Two equal rooms joined by three doors

The hard box 0 < x < 18, 0 < y < 7 has a thin hard wall at x = 9, open for 0 < y < 1, 2 < y < 3 and 4 < y < 6. Bound the lowest levels of the continuum −∇².

Bounds, including those on the lowest level's shift, are rounded outwards (lower ones down, upper ones up). Gaps and the shift come from the printed numbers.

Without the wall, the first levels are 373π²/15876 = 0.2319 and 130π²/3969 = 0.32327. With the doors shut, the first is 130π²/3969 = 0.32327. At energy E, the mode sin qy with q = mπ/7 has κ = √(q² − E), and with unit value at the wall and zero at both ends, its slope drops there by D = 2κ coth 9κ.

Weinstein's method lowers the levels by relaxing ψ = 0 on the wall to the single condition ∫gψ dy = 0. Take g = 4 on (1, 1.25), 3 on (1.25, 1.75), 8 on (1.75, 2), 10 on (3, 3.25), 6 on (3.25, 3.75), 12 on (3.75, 4), 8 on (6, 6.25) and 1 on (6.25, 7), so that G = ∫g sin qy dy = [4 cos(q) − cos(5q/4) + 5 cos(7q/4) − 8 cos(2q) + 10 cos(3q) − 4 cos(13q/4) + 6 cos(15q/4) − 12 cos(4q) + 8 cos(6q) − 7 cos(25q/4) − cos(7q)]/q. At E = 0.31:

m | κ | D | G | G²/D ≤
1 | 0.32951i | −3.706 | 12.210 | −40.22
2 | 0.7040 | 1.408 | 2.459 | 4.30
3 | 1.226 | 2.452 | −2.076 | 1.76
4 | 1.7067 | 3.413 | −1.026 | 0.31
5 | 2.174 | 4.348 | 7.308 | 12.29
6 | 2.6346 | 5.269 | −5.164 | 5.07
7 | 3.092 | 6.184 | −5.932 | 5.70
8 | 3.547 | 7.094 | −0.997 | 0.15
9 | 4.0006 | 8.001 | 3.188 | 1.28
10 | 4.4533 | 8.907 | 1.663 | 0.32

The later terms add at most 6.16, for a total of at most −2.88. A negative total means that the constraint removes the one level below E, so λ₁ ≥ 0.31. From above, let ψ solve −∇²ψ = Eψ in each room. Across the doors it is piecewise linear, with 0 at the ends and 1 at 0.5, 4 at 2.5, 6 at 4.5, 6 at 5 and 5 at 5.5. Its transform is F = [4 sin(q/2) − 2 sin(q) − 8 sin(2q) + 16 sin(5q/2) − 8 sin(3q) − 12 sin(4q) + 12 sin(9q/2) + 2 sin(5q) + 8 sin(11q/2) − 10 sin(6q)]/q². At E = 0.314:

m | κ | D | F | F²D ≤
1 | 0.33553i | −5.481 | 8.4846 | −394.5
2 | 0.7012 | 1.402 | −5.828 | 47.7
3 | 1.224 | 2.448 | 2.651 | 17.3
4 | 1.7055 | 3.411 | 1.479 | 7.5
5 | 2.173 | 4.346 | −5.5295 | 132.9
6 | 2.634 | 5.268 | 3.734 | 73.5
7 | 3.091 | 6.182 | 2.432 | 36.6
8 | 3.5464 | 7.093 | −0.256 | 0.5
9 | 4.000 | 8.000 | −0.210 | 0.4
10 | 4.453 | 8.906 | −0.658 | 3.9

The later terms add at most 71.3, for a total of at most −2.9. This has the sign of ∫|∇ψ|² − Eψ², so λ₁ ≤ 0.314. With several functions of each kind the sums become matrices, whose negative eigenvalues count the levels. The first row below starts afresh, with a constant g on each piece of wall and a single hat function in each door, and later rows subdivide these, most finely near the wall's tips. Levels that the first row already fixes to within 0.05% are left out.

functions g, ψ | λ₁ | λ₃ | λ₅ | λ₁'s gap/shift | time
3, 3 | 0.3092 to 0.3154 | 0.629 to 0.656 | 0.901 to 0.916 | 54% | 0.1 s
11, 10 | 0.3109 to 0.3129 | 0.6371 to 0.6447 | 0.9084 to 0.9113 | 17% | 0.1 s
22, 21 | 0.31157 to 0.31207 | 0.6397 to 0.6417 | 0.9095 to 0.9103 | 4.4% | 0.3 s
49, 48 | 0.311790 to 0.311832 | 0.6406 to 0.6408 | 0.9098 to 0.9099 | 0.37% | 0.6 s

The shift of λ₁ from the shut room is 0.01143 to 0.01148, and the table divides by the first. This shift is also the splitting from the lowest odd state, since that ignores the doors.